Deep tunnelling of CD₃ in thioacetaldehyde

The CD₃ group of thioacetaldehyde (SMILES CC=S) turns about its C–C bond. In cm⁻¹, on 2π-periodic functions,

H = −4.15 d²/dφ² + V, V = 587(1 − cos 3φ)/2 − 9(1 − cos 6φ)/2.

V was fitted to MP2/def2-TZVPP energies along a relaxed scan, and F = 4.15 comes from the reduced moment of inertia; the rounded numbers define H.

The ground state, of energy E₀, has period 2π/3. The lowest level whose state gains a phase exp(2πi/3) over that angle lies higher by δ. Bound δ without subtracting two energies. All claims are about this model, not about experiment.

Bounds on E₀, δ and the integrals M and R are rounded outwards (lower ones down, upper ones up), but the tabulated q± and ψ± to the nearest. Ratios, percentages and bounds on δ come from the printed numbers.

Put θ = 3φ, let ψ be the ground state, and write M = ∫ψ² dθ and R = ∫ψ⁻² dθ over one period. Write the other state as fψ, with f(θ + 2π) = exp(2πi/3)f(θ). Then δ = min 37.35∫ψ²|f′|²/∫ψ²|f|². Over any period f changes by √3|f|, so by Cauchy–Schwarz 3|f|² ≤ R∫ψ²|f′|², and δ ≥ 112.05/(MR). Since 4·9 < 587, V rises all the way from θ = 0 to π, and ψ falls. Now try f = 1 + (exp(2πi/3) − 1)t, with t(θ) = R⁻¹∫₀^θ ψ⁻². It has |f|² = 1 − 3t(1 − t), and ψ²t ≤ θ/R up to π, so ∫ψ²|f|² ≥ M − 3π²/R and δ ≤ 112.05/(MR − 3π²).

A rough E₀ is enough. With c = cos θ, exp(1.8c) has local energy 163.486 − 226.27c + 130.014c² ≥ 65, which is Barta's lower bound. The state cos^6(θ/2) has ⟨c⟩ = 6/7 and energy 37.35·6²/44 + 587/14 − 9·13/(7·8) ≈ 30.56 + 41.93 − 2.09. So 65 ≤ E₀ ≤ 70.4.

Start at the barrier top with ψ = 1, ψ′ = 0, and follow ψ″ = qψ, q = (V − E₀)/37.35, into the well. By Sturm's comparison a larger q makes ψ larger. On 6 steps of 30°, use q₊ = (max V − 65)/37.35 or q₋ = (min V − 70.4)/37.35, with values of ψ± at each step's end:

θ | V | q₋ | q₊ | ψ₋ | ψ₊
180° to 150° | 587.0 to 545.4 | 12.72 | 13.98 | 3.31 | 3.61
150° to 120° | 545.4 to 433.5 | 9.722 | 12.86 | 17.7 | 23.6
120° to 90° | 433.5 to 284.5 | 5.732 | 9.866 | 70.7 | 131
90° to 60° | 284.5 to 140.0 | 1.863 | 5.877 | 188 | 530
60° to 30° | 140.0 to 37.1 | −0.8923 | 2.008 | 313 | 1430
30° to 0° | 37.1 to 0.0 | −1.885 | −0.7477 | held | 2450

The first entries are cosh(3.566π/6) and cosh(3.738π/6). ψ₋ is held constant from the step on which it would turn down, since the true ψ keeps rising. Integrating exactly, M ≤ 2∫ψ₊² ≤ 5300000 and R ≤ 2∫ψ₋⁻² ≤ 0.563, which already proves δ ≥ 3.75×10⁻⁵ cm⁻¹. The table refines the steps, and its starred rows use 69.731 ≤ E₀ ≤ 69.736, from 9 plane waves and a Schur complement.

steps | M | R | δ | upper/lower | time
6 | [191000, 5300000] | [0.535, 0.563] | [3.75×10⁻⁵, 0.00110] | 29 | 1 ms
20 | [662000, 1970000] | [0.5367, 0.5436] | [0.000104, 0.000316] | 3.0 | 2 ms
100 | [972000, 1370000] | [0.5376, 0.5413] | [0.000151, 0.000215] | 1.42 | 8 ms
500 | [1040000, 1280000] | [0.5378, 0.5409] | [0.000161, 0.000201] | 1.25 | 30 ms
2500 | [1060000, 1260000] | [0.5379, 0.5409] | [0.000164, 0.000197] | 1.20 | 200 ms
2500* | [1085100, 1093500] | [0.540451, 0.540484] | [0.0001895, 0.0001911] | 1.0084 | 200 ms
20000* | [1088600, 1089900] | [0.5404644, 0.5404707] | [0.00019021, 0.00019046] | 1.0013 | 1.5 s

At 2500 steps the rough E₀ accounts for 95% of ln(upper/lower). In the end E₀ is known to 0.005 cm⁻¹ and δ to 2.5×10⁻⁷, or 0.13% of itself; subtraction would need both levels to 9 digits (uncertified, it gives 0.00019033). Half a tunnelling period of the CD₃ group in thioacetaldehyde is about 8.8×10⁻⁸ s. Mathieu's deep-well formula 224.1·√(2/π)·s^(3/4)·exp(−4√s), with s = 587/37.35 ≈ 15.7162 and the term −9(1 − cos 6φ)/2 ignored, gives 0.000183, or 0.962 times the lower bound.

Gaps and ratios use the printed bounds unless stated. Intermediate decimals and uncertified values are each rounded from full precision. The final bounds are the row with 20000 steps, and the worked staircase is the first row.